Raising a lower bound one Pauli string at a time: the valence electrons of NaS⁻ at 2.12 Å

NaS⁻, with its nuclei 2.12 Å apart along z. We keep 8 electrons in 8 localized RHF/cc-pVDZ orbitals, and freeze the other 20. Filled in the mean field: 1 = sp(S), 2 = πx(Na–S), 3 = πy(Na–S), 4 = σ(Na–S). Empty: 5 = πx*(Na–S), 6 = πy*(Na–S), 7 = σ*(Na–S), 8 = pz(Na).

We keep only the states in which each of the orbital pairs (2, 5), (3, 6) and (4, 7) holds one up and one down electron. Orbital 1 stays full. Orbital 8 stays empty. Each electron is then a qubit, which is 0 in the first orbital of its pair and 1 in the second. Qubits 1, 2 and 3 are the pairs' up electrons, and 4, 5 and 6 their down electrons. Leaving out states can only raise the energy, so a lower bound for these qubits is not one for the whole active space. In Pauli strings, with rounded coefficients in millihartree and without its constant or any very small terms, H is defined as the average of this sum and its image under the exchange of qubits 1 ↔ 4, 2 ↔ 5 and 3 ↔ 6:
261 X1 − 437 Z1 + 261 X2 − 437 Z2 + 318 X3 − 592 Z3 + 47 X1X2 − 52 X1Z2 − 2 Y1Y2 − 52 Z1X2 + 59 Z1Z2 + 35 X1X3 − 30 X1Z3 − 12 Y1Y3 − 56 Z1X3 + 29 Z1Z3 + 35 X1X4 − 73 X1Z4 + 44 Z1Z4 + 56 X1X5 − 59 X1Z5 − 59 Z1X5 + 70 Z1Z5 + 62 X1X6 − 48 X1Z6 − 65 Z1X6 + 58 Z1Z6 + 35 X2X3 − 30 X2Z3 − 12 Y2Y3 − 56 Z2X3 + 29 Z2Z3 + 35 X2X5 − 73 X2Z5 + 44 Z2Z5 + 62 X2X6 − 48 X2Z6 − 65 Z2X6 + 58 Z2Z6 + 49 X3X6 − 76 X3Z6 + 39 Z3Z6

E₀ is the lowest eigenvalue of this H. Its energy is linear in the moments, the expectation values of Pauli strings. As H is real, we can take the state to be real, so that strings with an odd number of Y's have moment zero. We also average the state over the exchange, so that a string and its image have the same moment. Minimizing ⟨H⟩ over all values of the moments that meet a chosen set of necessary conditions is a semidefinite program, and gives a lower bound (the moment or sum-of-squares hierarchy, or bootstrap).

The conditions that we impose are:
- Box bounds: every moment is within ±1.
- The square O†O has ⟨O†O⟩ ≥ 0 for every real combination O of the operators in a chosen basis, so that their moment matrix ⟨A†B⟩ is positive semidefinite. The basis can hold 1 and any string on one or two qubits, times i if it has an odd number of Y's. Products follow from X² = Y² = Z² = 1, XY = iZ, YZ = iX and ZX = iY. A moment enters the program when it first appears in H or in a condition, so a larger basis can bring new unknowns. So we test a candidate on the known part of its matrix, leaving out the operators whose products with it are new moments.

This H is small enough to diagonalize, so we do that first. To make a trial state, we take the main kets of the exact lowest state, and optimize and round their amplitudes. This trial state, which we don't normalize, gives an upper bound. Its kets give the qubits in order, with Z = 1 on 0 and Z = −1 on 1.
ψ = 100|000000⟩ − 9|100100⟩ − 9|010010⟩ + 7|100000⟩ + 7|010000⟩ + 7|000100⟩ − 7|010100⟩ + 7|000010⟩ − 7|100010⟩ − 6|110000⟩ − 6|000110⟩ − 5|001100⟩ − 5|001010⟩ − 5|100001⟩ − 5|010001⟩ − 5|001001⟩ − 3|101000⟩ − 3|011000⟩ − 3|000101⟩ − 3|000011⟩ + 2|110100⟩ + 2|110010⟩ + 2|100110⟩ + 2|010110⟩ + |101100⟩ + |011100⟩ + |101010⟩ + |011010⟩ + |001110⟩ + |110001⟩ + |100101⟩ + |010011⟩
Its energy is U ≈ −1060.672, and its correlation energy, counted from its first ket, is 25. By the gap we mean U minus the lower bound, and by a gain or loss a rise or fall of the lower bound. We also use E₀ to judge our progress and decide when to stop.

We start with these operators in the basis:
Basis: 1, X1, Z1, X2, Z2, X3, Z3, X4, Z4, X5, Z5, X6, Z6
The bound is then −1270.7.

At each step we look for single operators or small groups that would rule out the current minimizer, and shortlist them, mainly by cheap estimates that use ψ. We try each candidate by solving again, and keep the one that raises the bound most per operator. Those that we show or work through are picked afterwards: the winner, and a sample that favours large gains and violations. Choices are made before rounding, and ties or very near ties are broken arbitrarily. Gains, losses and computed bounds follow from the rounded gaps, so a very small gain or loss shows as zero. Moments, matrix entries, weights and other diagnostics are each rounded from unrounded values, so they can disagree in the last digits, or show as zero when small. Numbers are computed in floating point unless they are called proved. Proved bounds are rounded outwards, and the windows between them come from the printed numbers, as do percentages. By the minimizer we mean the optimal moments, taken near their analytic centre if they aren't unique.

In tables, O combines the new operators, and perhaps some already in the basis, so that its square has a negative average at the minimizer.

Steps 1 to 8, showing only what we keep:
step | gap | add | O | ⟨O†O⟩ | in ψ | gain
1 | 210.0 | iY3 | X3 − 0.7 X1 + 0.7 iY3 | −0.80 | 0.65 | 90.9
2 | 119.1 | iY1 | iY1 − iY3 + 0.7 X1 − 0.6 X3 | −1.8 | 0.21 | 50.9
3 | 68.2 | iY2 | iY2 − 0.6 iY1 + 0.6 X2 − 0.6 iY3 | −1.4 | 0.73 | 45.5
4 | 22.70 | Z3Z4 | Z3 + Z4 − Z3Z4 − 1 | −0.65 | 0.041 | 4.96
5 | 17.74 | X2Z5 | X2 + 0.5 iY2 − 0.5 X2Z5 + 0.3 X5 | −0.12 | 0.078 | 3.04
6 | 14.70 | Z3Z5 | Z3 + Z5 − Z3Z5 − 1 | −0.38 | 0.041 | 1.57
7 | 13.13 | X1Z5 | X1 − 0.6 X1Z5 + 0.5 X2 − 0.5 X2Z5 + 0.4 iY1 + 0.3 X5 | −0.18 | 0.13 | 1.69
8 | 11.44 | X1Z4 | X1Z5 − 0.6 X1Z4 + 0.5 X4 + 0.4 iY1 | −0.13 | 0.23 | 1.48

The dual solution is a certificate: it writes ⟨H⟩ as the bound plus nonnegative terms, such as weighted squares. A term's slack is its value in ψ, so the slacks add up to the gap and show where the bound, or ψ, falls short. In a tight certificate, an operator's square can therefore have a large weight only if the operator nearly annihilates ψ. A certificate's split into squares isn't unique, so squares that we quote in different places can come from different splits. If a square averages to −v at the minimizer, forcing it up to zero should raise the bound by about kv²/2, where k is its stiffness. A new operator often gains more than that, since it allows other squares too. One extra solve gives the stiffness of every square: 1/k = gᵀ(∇²Φ)⁻¹g, where g is the gradient of that average with respect to the independent moments, and Φ = −μ Σ log det is the interior-point solver's barrier, summed over the blocks and scalar inequalities, at the central path's point with μ = gap/200.

Step 9. The gap is 9.96. We try 29 candidates, and show 10.
Terms with most slack, taking at most one from each block: the square of X3 + 0.89 iY3 + 0.49 X2 + 2.26 + … with weight 64 has 5.0.
(a) The minimizer has ⟨Z1X2X4⟩ = −0.458 (−0.12 in ψ; coefficient 0 in ⟨H⟩) and ⟨Z2⟩ = 0.921. For O = X2 + 0.9 iY2 + 0.4 Z1X4,
⟨O†O⟩ = 1.97 − 1.8⟨Z2⟩ + 0.8⟨Z1X2X4⟩ = 1.970 − 1.658 − 0.366 = −0.054, against 0.17 in ψ.
Adding Z1X4 would bring in the new moments ⟨Y1Y4⟩, ⟨X1Z2Z4X5⟩ and ⟨X1Z2Z4Z6⟩, and give the enlarged matrix the lowest eigenvalue −0.16, whose eigenvector's square has stiffness 140, which suggests a gain of 1.8. It gains 1.17.
(b) The minimizer has ⟨Z1⟩ = 0.92 and ⟨X1X5⟩ = −0.19. For O = X5 + 0.9 X1Z4 + 0.8 iY5 − 0.6 X1,
⟨O†O⟩ = 2.81 + 1.8⟨Z1X2X4⟩ − 1.6⟨Z2⟩ − 1.2⟨X1X5⟩ − 1.08⟨Z1⟩ = 2.81 − 0.82 − 1.47 + 0.23 − 0.99 = −0.24, against 0.16 in ψ.
Adding iY5 would bring in the new moments ⟨Y1Y5⟩, ⟨Y2Y5⟩ and ⟨Y2Y6⟩, and give eigenvalue −0.13 and stiffness 86, so we expect 0.73. It gains 1.26.
Gains from other candidates: iY4 → 1.21; iY1Z4 → 0.63; iY2Z5 → 0.64; iZ3Y5 → 0.53; Z3Z6 → 1.19; X4Z5 → 0.62; Z4X5 → 0.48; iZ4Y5 → 0.37.
We keep iY5. To see why iY5 and X5 go together, note that iY5|000000⟩ = −X5|000000⟩. So this ket of ψ is annihilated by iY5 + X5. Its square averages to 0.10 in ψ, against 1.0 for iY5 alone. The new certificate has iY5 in the square of iY5 + 0.91 X5 + 0.44 X1Z5 + 1.42 + …, with weight 17, and its cross terms with iY5 supply 14 of the coefficient 56 of ⟨X1X5⟩ in ⟨H⟩.

Step 10. The gap is 8.70. We try 29 candidates, and show 7.
The minimizer has ⟨X1Z2X4⟩ = −0.43 (−0.15 in ψ; coefficient 0 in ⟨H⟩), ⟨Z1⟩ = 0.93, ⟨Z2⟩ = 0.92 and ⟨X1X4⟩ = −0.22. For O = X1X4 + 0.9 Z2 + 0.9 iY1X4 − 0.6,
⟨O†O⟩ = 2.98 + 1.8⟨X1Z2X4⟩ − 1.8⟨Z1⟩ − 1.2⟨X1X4⟩ − 1.08⟨Z2⟩ = 2.980 − 0.774 − 1.674 + 0.264 − 0.994 = −0.198, against 0.12 in ψ.
Adding X1X4 and iY1X4 would bring in 10 new moments, and give eigenvalue −0.12 and stiffness 41, so we expect 0.30. They gain 0.65, and separately they gain 0.07 and 0.20.
Other candidates:
add | lowest eigenvector of the enlarged matrix | eigenvalue −v | eigenvector's square in ψ | k | kv²/2 | gain
X2Z4, iY2Z4 | 0.5 X2Z4 + 0.5 iY2Z4 − 0.4 X2 − 0.4 iY2 + … | −0.094 | 0.024 | 200 | 0.88 | 1.25
Y3Y5 | 0.5 Z5 − 0.5 Z3Z5 + 0.1 Y3Y5 − 0.6 + … | −0.021 | 0.0066 | 3200 | 0.71 | 0.59
X3Z6 | 0.8 X3 + 0.4 iY3 − 0.4 X3Z6 + 0.1 X6 + … | −0.021 | 0.012 | 4500 | 1.0 | 1.19
Z3Z6 | 0.6 Z6 − 0.5 Z3Z6 + 0.3 Z3 + 0.3 Z3Z4 + … | −0.12 | 0.022 | 280 | 2.0 | 1.15
X4Z5 | 0.6 X1 + 0.5 X4Z5 − 0.4 X4 − 0.3 X1Z5 + … | −0.16 | 0.020 | 33 | 0.42 | 0.47
Z4X6 | 0.6 X1 + 0.5 Z4X6 − 0.5 X6 − 0.4 X1Z4 + … | −0.18 | 0.030 | 20 | 0.32 | 0.32
We keep X3Z6.

Step 11. The gap is 7.51. We try 30 candidates, and show 9.
The minimizer has ⟨Z2Z5⟩ = 0.831 (0.94 in ψ) and ⟨Z2⟩ = 0.923. For O = X2 + iY2 − X2Z5 − iY2Z5,
⟨O†O⟩ = 4 − 8⟨Z2⟩ + 4⟨Z2Z5⟩ = 4.000 − 7.384 + 3.324 = −0.060, against 0.14 in ψ.
Adding iY2Z5 would bring in the new moments ⟨Y1Y2Z5⟩ and ⟨Y2Y3Z5⟩, and give eigenvalue −0.092 and stiffness 120, so we expect 0.51. It gains 1.01.
Other candidates:
add | eigenvector | −v | in ψ | k | kv²/2 | gain
iY6 | 0.6 X6 + 0.5 iY6 + 0.5 X1Z4 − 0.2 X1Z5 + … | −0.13 | 0.025 | 31 | 0.26 | 0.57
iY1Z5 | 0.6 X1Z5 + 0.5 iY1Z5 − 0.3 X1 − 0.3 iY1 + … | −0.087 | 0.031 | 210 | 0.79 | 1.04
X1X6, iX1Y6 | 0.6 X1X6 + 0.5 iX1Y6 + 0.4 Z3 + 0.4 Z4 + … | −0.15 | 0.035 | 51 | 0.57 | 0.71
iX2Y5 | 0.4 Z2 − 0.4 Z3 + 0.2 iX2Y5 − 0.5 + … | −0.023 | 0.062 | 1100 | 0.29 | 1.06
iY2X5 | 0.4 Z5 − 0.4 Z3 + 0.2 iY2X5 − 0.5 + … | −0.023 | 0.063 | 1100 | 0.29 | 1.04
Y3Y5 | 0.5 Z5 − 0.5 Z3Z5 + 0.1 Y3Y5 − 0.6 + … | −0.017 | 0.0056 | 4000 | 0.58 | 0.43
X4Z6 | 0.5 X3 + 0.5 X4Z6 − 0.5 X4 − 0.5 X3Z6 + … | −0.17 | 0.011 | 84 | 1.2 | 0.41
Z4X6 | 0.6 X1 + 0.5 Z4X6 − 0.5 X6 − 0.4 X1Z4 + … | −0.17 | 0.028 | 20 | 0.29 | 0.25
We keep iX2Y5.

Step 12. The gap is 6.45. We try 29 candidates, and show 9.
Terms with most slack: the square of X3 + 0.87 iY3 + 0.48 X1 + 2.02 + … with weight 80 has 2.9.
The minimizer has ⟨Z1X3X4⟩ = −0.35 (−0.09 in ψ; coefficient 0 in ⟨H⟩), ⟨Z1⟩ = 0.92 and ⟨X1X6⟩ = −0.13. For O = X1 − X6 − X1Z4 + Z4X6,
⟨O†O⟩ = 4 − 4⟨X1X6⟩ − 4⟨Z1⟩ + 4⟨Z1X3X4⟩ = 4.00 + 0.52 − 3.68 − 1.40 = −0.56, against 0.15 in ψ.
Adding Z4X6 would bring in 9 new moments, and give eigenvalue −0.17 and stiffness 19, so we expect 0.27. It gains 0.25.
Other candidates:
add | eigenvector | −v | in ψ | k | kv²/2 | gain
iY4 | 0.6 X4 + 0.5 iY4 + 0.4 X3Z6 − 0.3 X3 + … | −0.12 | 0.020 | 140 | 1.0 | 0.82
iY1Z5 | 0.6 X1Z5 + 0.5 iY1Z5 − 0.4 X1 − 0.3 iY1 + … | −0.074 | 0.023 | 220 | 0.60 | 0.80
Z3X4 | 0.6 X4 + 0.5 X3Z6 − 0.5 Z3X4 − 0.2 X3 + … | −0.10 | 0.022 | 180 | 0.90 | 0.64
iX3Y5 | 0.6 Z3 − 0.5 Z3Z5 + 0.4 Z5 + 0.1 iX3Y5 + … | −0.017 | 0.0064 | 3400 | 0.49 | 0.61
iY3X5 | 0.6 Z3Z5 − 0.5 Z3 − 0.5 Z5 − 0.1 iY3X5 + … | −0.016 | 0.0058 | 4000 | 0.51 | 0.43
Z3X6 | 0.5 X1 + 0.5 Z3X6 + 0.5 iY1 − 0.4 X6 + … | −0.085 | 0.016 | 290 | 1.0 | 0.47
X4Z6 | 0.5 X3 + 0.5 X4Z6 − 0.5 X4 − 0.5 X3Z6 + … | −0.16 | 0.011 | 90 | 1.2 | 0.41
iY4Z6 | 0.6 X4 + 0.5 iY4Z6 + 0.4 X3Z6 + 0.3 X1Z5 + … | −0.12 | 0.029 | 110 | 0.79 | 0.58
We keep iY4. Note that iY4|000000⟩ = −X4|000000⟩. So this ket of ψ is annihilated by iY4 + X4. Its square averages to 0.10 in ψ, against 1.0 for iY4 alone. The new certificate has iY4 in the square of X4 + 0.99 iY4 + 0.48 X1Z4 + 1.52 + …, with weight 15, and its cross terms with iY4 supply 14 of the coefficient 35 of ⟨X1X4⟩ in ⟨H⟩.

Step 13. The gap is 5.63. We try 29 candidates, and show 10.
add | eigenvector | −v | in ψ | k | kv²/2 | gain
iY1X5 | 0.4 Z5 − 0.4 Z6 + 0.3 X2 + 0.2 iY1X5 + … | −0.019 | 0.037 | 1300 | 0.23 | 0.56
iY1Z5 | 0.6 X1Z5 + 0.5 iY1Z5 − 0.4 X1 − 0.3 iY1 + … | −0.056 | 0.023 | 470 | 0.74 | 0.61
iY2Z5 | 0.6 X2Z5 + 0.5 iY2Z5 − 0.3 X2 − 0.3 iY2 + … | −0.072 | 0.018 | 110 | 0.29 | 0.50
Z2X5, iZ2Y5 | 0.6 Z2X5 + 0.5 iZ2Y5 − 0.4 X5 − 0.4 iY5 + … | −0.066 | 0.012 | 80 | 0.17 | 0.50
Z2Z5 | 0.5 Z2 − 0.5 Z2Z5 + 0.3 Z5 + 0.3 Z3Z5 + … | −0.084 | 0.016 | 63 | 0.22 | 0.42
X3X4 | 0.5 Z3 + 0.5 Z4 − 0.5 Z3Z4 − 0.2 X3X4 + … | −0.025 | 0.012 | 760 | 0.24 | 0.52
iX3Y4 | 0.6 Z3 − 0.5 Z3Z4 + 0.5 Z4 + 0.1 iX3Y4 + … | −0.019 | 0.0067 | 2900 | 0.52 | 0.58
Y3Y4 | 0.5 Z4 − 0.5 Z3Z4 + 0.1 Y3Y4 − 0.5 + … | −0.016 | 0.0038 | 4500 | 0.58 | 0.44
iZ3Y4 | 0.5 iY4 − 0.5 Z3Z4 + 0.5 Z4 − 0.4 iZ3Y4 + … | −0.016 | 0.012 | 1300 | 0.17 | 0.43
Z4Z5 | 0.6 Z4Z5 − 0.4 X1 − 0.3 X2 − 0.3 Z4 + … | −0.11 | 0.043 | 44 | 0.27 | 0.34
We keep iY1Z5. Note that iY1Z5|000000⟩ = −X1Z5|000000⟩. So this ket of ψ is annihilated by iY1Z5 + X1Z5. Its square averages to 0.10 in ψ, against 1.0 for iY1Z5 alone. The new certificate has iY1Z5 in the square of iY1Z5 + 0.82 X1Z5 + 0.71 Z3 − 0.47 iY1 + …, with weight 8.0.

Step 14. The gap is 5.02. We try 30 candidates, and show 7.
add | eigenvector | −v | in ψ | k | kv²/2 | gain
Z1Z2 | 0.5 Z1Z2 − 0.5 Z2 − 0.5 Z1 + 0.3 + … | −0.063 | 0.026 | 300 | 0.60 | 0.53
iY1Z4 | 0.6 X1Z4 + 0.5 iY1Z4 − 0.3 iY1 − 0.3 X1 + … | −0.068 | 0.015 | 230 | 0.53 | 0.88
Z2Z5 | 0.6 Z2 − 0.5 Z2Z5 + 0.3 Z3Z5 + 0.3 Z5 + … | −0.070 | 0.014 | 95 | 0.23 | 0.57
Y3Y4 | 0.5 Z4 − 0.5 Z3Z4 + 0.1 Y3Y4 − 0.6 + … | −0.016 | 0.0038 | 4700 | 0.60 | 0.45
iX3Y5 | 0.7 Z3 − 0.5 Z3Z5 + 0.4 Z5 + 0.1 iX3Y5 + … | −0.018 | 0.0082 | 2800 | 0.45 | 0.52
X4Z5, iY4Z5 | 0.5 iY4Z5 − 0.5 iY4 + 0.5 X4Z5 − 0.5 X4 + … | −0.075 | 0.012 | 260 | 0.73 | 0.87
Z4Z5 | 0.6 Z4Z5 − 0.3 Z4 − 0.3 Z5 + 0.3 Z3 + … | −0.10 | 0.043 | 120 | 0.60 | 0.54
We keep iY1Z4. Note that iY1Z4|000000⟩ = iY1|000000⟩. So this ket of ψ is annihilated by iY1Z4 − iY1. Its square averages to 0.10 in ψ, against 1.0 for iY1Z4 alone. The new certificate has iY1Z4 in the square of iY1 − 0.74 iY1Z4 + 0.7 X1 − 0.59 X1Z4 + …, with weight 16.

Step 15. The gap is 4.14. We try 30 candidates, and show 7.
Terms with most slack: the square of X3 + 0.83 iY3 + 0.44 X1 + 1.68 + … with weight 101 has 2.1.
add | eigenvector | −v | in ψ | k | kv²/2 | gain
X1Z2, iY1Z2, X1Z6 | 0.5 iY1Z2 + 0.5 X1Z2 − 0.4 iY1 − 0.3 iY1Z4 + … | −0.065 | 0.0055 | 180 | 0.38 | 0.85
iY2Z5 | 0.5 X2Z5 + 0.5 iY2Z5 − 0.4 iY2 − 0.4 X2 + … | −0.057 | 0.010 | 230 | 0.37 | 0.60
Z2Z5 | 0.6 Z2 − 0.5 Z2Z5 + 0.3 Z5 + 0.3 Z3Z5 + … | −0.075 | 0.013 | 95 | 0.27 | 0.62
iY3X5 | 0.6 Z3 − 0.5 Z3Z5 + 0.5 Z5 + 0.1 iY3X5 + … | −0.015 | 0.0065 | 3700 | 0.42 | 0.28
Y3Y5 | 0.5 Z5 − 0.4 Z3Z5 + 0.1 Y3Y5 − 0.6 + … | −0.015 | 0.0057 | 5100 | 0.57 | 0.35
Z4X5, iZ4Y5 | 0.5 Z4X5 − 0.5 X5 − 0.5 iY5 + 0.5 iZ4Y5 + … | −0.047 | 0.0033 | 440 | 0.49 | 0.63
Z4Z5 | 0.6 Z4Z5 − 0.4 Z4 − 0.3 Z5 + 0.3 Z3 + … | −0.068 | 0.038 | 130 | 0.30 | 0.32
We keep Z2Z5. Note that Z2Z5|000000⟩ = Z5|000000⟩. So this ket of ψ is annihilated by Z2Z5 − Z5. Its square averages to 0.10 in ψ, against 1.0 for Z2Z5 alone. The new certificate has Z2Z5 in the square of X2 − 0.92 Z5 + 0.74 Z2Z5 + 0.9 + …, with weight 8.4.

Step 16. The gap is 3.52. We try 30 candidates, and show 9.
add | eigenvector | −v | in ψ | k | kv²/2 | gain
Z1Z2 | 0.6 Z1 − 0.5 Z1Z2 + 0.4 Z2 − 0.3 + … | −0.040 | 0.025 | 340 | 0.27 | 0.31
iY2X5 | 0.5 Z5 − 0.4 Z2 − 0.3 Z1 + 0.3 iY2X5 + … | −0.018 | 0.022 | 1200 | 0.19 | 0.17
iY2Z5 | 0.5 iY2Z5 + 0.5 X2Z5 − 0.4 Z6 − 0.2 X5 + … | −0.012 | 0.018 | 860 | 0.06 | 0.12
X3X4 | 0.6 Z4 − 0.5 Z3Z4 + 0.4 Z3 − 0.1 X3X4 + … | −0.019 | 0.012 | 1600 | 0.29 | 0.44
iX3Y4 | 0.6 Z3 + 0.5 Z4 − 0.4 Z3Z4 + 0.1 iX3Y4 + … | −0.018 | 0.0080 | 3700 | 0.60 | 0.48
iZ3Y5, Z4X5, iZ4Y5 | 0.5 X5 − 0.5 iZ4Y5 − 0.5 Z4X5 + 0.3 iY5 + … | −0.053 | 0.0042 | 470 | 0.66 | 1.31
iY4Z5 | 0.7 iY4 + 0.4 X4 − 0.3 Z1 − 0.3 iY4Z5 + … | −0.011 | 0.0084 | 4900 | 0.30 | 0.58
iZ4Y5 | 0.6 iY5 + 0.3 X5 − 0.3 iZ4Y5 − 0.3 Z1 + … | −0.013 | 0.012 | 3300 | 0.28 | 0.63
Z4Z5 | 0.6 Z4Z5 − 0.4 Z4 − 0.3 Z5 + 0.3 Z3 + … | −0.058 | 0.039 | 180 | 0.30 | 0.31
We keep iZ4Y5.

Step 17. The gap is 2.888. We try 30 candidates, and show 6.
Terms with most slack: the square of X3 + 0.84 iY3 + 0.43 X5 + 1.22 + … with weight 132 has 1.5.
add | eigenvector | −v | in ψ | k | kv²/2 | gain
iX1Y3, Y1Y3 | 0.6 Z3 − 0.3 iX1Y3 + 0.3 Y1Y3 − 0.4 + … | −0.012 | 0.0049 | 6400 | 0.46 | 0.658
iY3Z4 | 0.5 Z3Z4 − 0.4 Z3 − 0.4 Z4 + 0.3 iY3Z4 + … | −0.015 | 0.0082 | 1800 | 0.20 | 0.569
iZ3Y4 | 0.5 iY4 − 0.5 Z3Z4 + 0.4 Z4 − 0.4 iZ3Y4 + … | −0.012 | 0.011 | 3400 | 0.24 | 0.477
Z3X5 | 0.5 X5 − 0.4 Z3X5 − 0.4 Z3 + 0.3 Z3Z5 + … | −0.021 | 0.016 | 770 | 0.17 | 0.359
iZ3Y5 | 0.6 Z3Z5 + 0.4 iZ3Y5 − 0.4 iY5 − 0.3 Z5 + … | −0.019 | 0.015 | 850 | 0.15 | 0.576
iY4Z5 | 0.4 iY4 − 0.4 iY5 − 0.3 iY4Z5 + 0.3 iZ4Y5 + … | −0.0044 | 0.0043 | 4400 | 0.043 | 0.119
We keep iZ3Y5.

Step 18. The gap is 2.312. We try 30 candidates, and show 8.
add | eigenvector | −v | in ψ | k | kv²/2 | gain
X3X4 | 0.6 Z4 − 0.5 Z3Z4 + 0.5 Z3 − 0.1 X3X4 + … | −0.018 | 0.0086 | 2100 | 0.34 | 0.365
iY3X4 | 0.6 Z4 + 0.5 Z3 − 0.5 Z3Z4 + 0.1 iY3X4 + … | −0.016 | 0.0063 | 3800 | 0.49 | 0.351
iY3Z4 | 0.5 Z3Z4 − 0.4 Z3 − 0.4 Z4 + 0.3 iY3Z4 + … | −0.014 | 0.010 | 1700 | 0.17 | 0.453
iZ3Y4 | 0.5 iY4 − 0.4 Z3Z4 + 0.4 Z4 − 0.4 iZ3Y4 + … | −0.013 | 0.010 | 2300 | 0.19 | 0.386
iY3X5 | 0.5 Z3Z5 − 0.5 Z5 − 0.4 Z3 − 0.09 iY3X5 + … | −0.0058 | 0.0019 | 7500 | 0.13 | 0.130
Z4X5 | 0.5 Z4X5 + 0.5 iZ4Y5 − 0.5 X5 − 0.4 iY5 + … | −0.013 | 0.0019 | 600 | 0.051 | 0.100
Z4Z5 | 0.5 Z4Z5 + 0.4 iZ4Y5 − 0.3 Z4 + 0.3 Z2 + … | −0.017 | 0.0085 | 240 | 0.035 | 0.070
iY5Z6 | 0.6 iY3 + 0.5 X3 − 0.5 iY5Z6 + 0.2 iZ4Y5 + … | −0.014 | 0.0091 | 750 | 0.074 | 0.126
We keep iY3Z4.

Step 19. The gap is 1.859. We try 29 candidates, and show 6.
add | eigenvector | −v | in ψ | k | kv²/2 | gain
X1Z2, iY1Z2 | 0.5 X1Z2 + 0.5 iY1Z2 − 0.3 iY1Z5 − 0.3 X1Z5 + … | −0.021 | 0.0020 | 440 | 0.10 | 0.131
Y3Y4 | 0.5 Z4 − 0.5 Z3Z4 + 0.09 Y3Y4 − 0.5 + … | −0.0037 | 0.00095 | 5000 | 0.034 | 0.030
X3X5 | 0.5 Z3Z5 − 0.5 Z5 − 0.3 Z3 + 0.1 X3X5 + … | −0.010 | 0.0048 | 1600 | 0.080 | 0.162
iY3X5 | 0.6 Z3Z5 − 0.5 Z5 − 0.4 Z3 − 0.09 iY3X5 + … | −0.0069 | 0.0025 | 8900 | 0.21 | 0.150
Z4X5 | 0.5 Z4X5 − 0.5 X5 + 0.5 iZ4Y5 − 0.3 iY5 + … | −0.021 | 0.0031 | 600 | 0.13 | 0.178
Z4Z5 | 0.6 Z4Z5 + 0.4 iZ4Y5 − 0.3 Z4 − 0.2 Z3Z5 + … | −0.029 | 0.010 | 230 | 0.10 | 0.122
We keep Z4X5.

Step 20. The gap is 1.681. We try 29 candidates, and show 10.
add | eigenvector | −v | in ψ | k | kv²/2 | gain
X3Z4 | 0.5 X3Z4 − 0.5 iY3 + 0.5 iY3Z4 − 0.4 X3 + … | −0.0049 | 0.0026 | 3100 | 0.037 | 0.057
Y3Y4 | 0.5 Z3Z4 − 0.5 Z3 − 0.09 Y3Y4 + 0.5 + … | −0.0039 | 0.00085 | 6900 | 0.052 | 0.042
iX3Y5 | 0.5 Z3Z5 − 0.4 Z5 − 0.3 Z3 − 0.1 iX3Y5 + … | −0.010 | 0.0040 | 1600 | 0.080 | 0.137
iY3X5 | 0.6 Z3Z5 − 0.5 Z5 + 0.3 iZ3Y5 − 0.1 iY3X5 + … | −0.0080 | 0.0033 | 4200 | 0.13 | 0.120
Z3X5 | 0.5 Z3X5 + 0.5 iZ3Y5 − 0.3 X5 − 0.3 iY5 + … | −0.012 | 0.0036 | 1100 | 0.079 | 0.125
X3X6 | 0.7 X3 + 0.6 iY3 + 0.03 X3X6 + 0.2 + … | −0.00046 | 0.0020 | 250000 | 0.026 | 0.065
iY3Z6 | 0.5 iY3Z6 + 0.5 X3Z6 + 0.3 Z1 − 0.2 Z3Z5 + … | −0.015 | 0.0088 | 550 | 0.062 | 0.047
iZ3Y6 | 0.4 iY2 − 0.4 iZ3Y6 + 0.4 X2 − 0.4 Z3Z4 + … | −0.012 | 0.0042 | 790 | 0.057 | 0.042
iY5Z6 | 0.6 iY3 + 0.6 X3 − 0.4 iY5Z6 − 0.2 X5 + … | −0.0079 | 0.0042 | 930 | 0.029 | 0.062
Z5Z6 | 0.6 X3 − 0.5 Z5Z6 − 0.4 X3Z6 + 0.3 Z5 + … | −0.015 | 0.011 | 350 | 0.039 | 0.056
We keep iX3Y5.

Step 21. The gap is 1.544. We try 29 candidates, and show 10.
add | eigenvector | −v | in ψ | k | kv²/2 | gain
X1X4 | 0.5 X1Z4 + 0.5 iY1Z4 + 0.3 Z4 − 0.05 X1X4 + … | −0.0013 | 0.0011 | 29000 | 0.025 | 0.034
X1Z6, iY1Z6, Z4Z6 | 0.5 X1Z6 − 0.5 X1 + 0.4 iY1Z6 − 0.3 iY1 + … | −0.013 | 0.0080 | 630 | 0.053 | 0.148
Z1Z6 | 0.5 X3 + 0.5 Z1Z6 − 0.3 Z1 − 0.3 X3Z6 + … | −0.014 | 0.0088 | 230 | 0.023 | 0.043
X3X4 | 0.5 Z3Z4 − 0.5 Z3 − 0.4 Z4 + 0.1 X3X4 + … | −0.0061 | 0.0019 | 4000 | 0.074 | 0.080
iX3Y4 | 0.5 Z3Z4 − 0.5 Z3 − 0.4 Z4 − 0.1 iX3Y4 + … | −0.0067 | 0.0016 | 2800 | 0.063 | 0.098
iY3X4 | 0.6 Z3Z4 − 0.5 Z4 − 0.5 Z3 − 0.09 iY3X4 + … | −0.0054 | 0.0019 | 3800 | 0.055 | 0.054
iY3X5 | 0.5 Z3Z4 − 0.4 X5 − 0.3 Z3 + 0.1 iY3X5 + … | −0.00049 | 0.0063 | 2400 | <0.001 | 0.002
Y3Y5 | 0.5 Y3Y5 − 0.5 iX3Y5 − 0.3 Z6 − 0.3 iZ4Y5 + … | −0.0056 | 0.010 | 160 | 0.003 | 0.007
iZ3Y6 | 0.4 iY2 − 0.4 iZ3Y6 − 0.4 Z3Z4 − 0.4 X6 + … | −0.016 | 0.0050 | 480 | 0.061 | 0.058
iY5Z6 | 0.6 iY3 + 0.6 X3 − 0.4 iY5Z6 − 0.2 X5 + … | −0.0083 | 0.0040 | 940 | 0.032 | 0.064
We keep iX3Y4.

Steps 22 and 23, showing only what we keep:
step | gap | add | O | ⟨O†O⟩ | in ψ | gain
22 | 1.446 | iY5Z6 | X3 + iY3 − 0.53 iY5Z6 − 0.4 X5 + 0.13 X6 | −0.0086 | 0.017 | 0.079
23 | 1.367 | iX1Y5 | (no short one found with round coefficients and a sizeable violation) | – | – | 0.069

With 23 operators added, the bound is −1061.970 and the gap is 1.298. We stop here to keep the program small.

Putting every allowed operator into the basis would leave a gap of 0.828.

To see which of the first 18 choices still matter, we take each out of the final basis in turn:
operators | gain when added | loss if removed now
iY3 | 90.9 | 10.59
iY1 | 50.9 | 1.77
iY2 | 45.5 | 1.679
Z3Z4 | 4.96 | 0.384
X2Z5 | 3.04 | 0.365
Z3Z5 | 1.57 | 0.335
X1Z5 | 1.69 | 0.439
X1Z4 | 1.48 | 0.835
iY5 | 1.26 | 0.711
X3Z6 | 1.19 | 1.175
iX2Y5 | 1.06 | 0.362
iY4 | 0.82 | 0.646
iY1Z5 | 0.61 | 0.730
iY1Z4 | 0.88 | 0.603
Z2Z5 | 0.62 | 0.396
iZ4Y5 | 0.63 | 0.195
iZ3Y5 | 0.576 | 0.219
iY3Z4 | 0.453 | 0.122

The sum-of-squares certificate for the conditions that we chose, rounded to rational numbers and verified in exact arithmetic, proves E₀ ≥ −1061.971. These are some of its main squares:
weight | operator | slack
198 | X3 + 0.91 iY3 − 0.17 Z6 + 0.59 + … | 0.70
56 | X5 + 0.95 iY5 + 0.38 X1 + 1.14 + … | 0.21
35 | X4 + 0.96 iY4 − 0.5 Z3 + 1.2 + … | 0.18
30 | iY1 + 0.98 X1 − 0.35 Z4 + 0.48 + … | 0.06
17 | Z5 − 0.65 X2 − 0.43 Z3Z5 − 1.13 + … | 0.03
11 | Z3 − 0.63 Z3Z4 + 0.61 Z4 − 0.65 + … | 0.02

With the trial state, we have proved −1061.971 ≤ E₀ ≤ −1060.672, a window of 1.299, or 5.2% of ψ's correlation energy. Our earlier diagonalization gave E₀ ≈ −1061.501, so the lower bound is off by 0.470 and the upper by 0.829.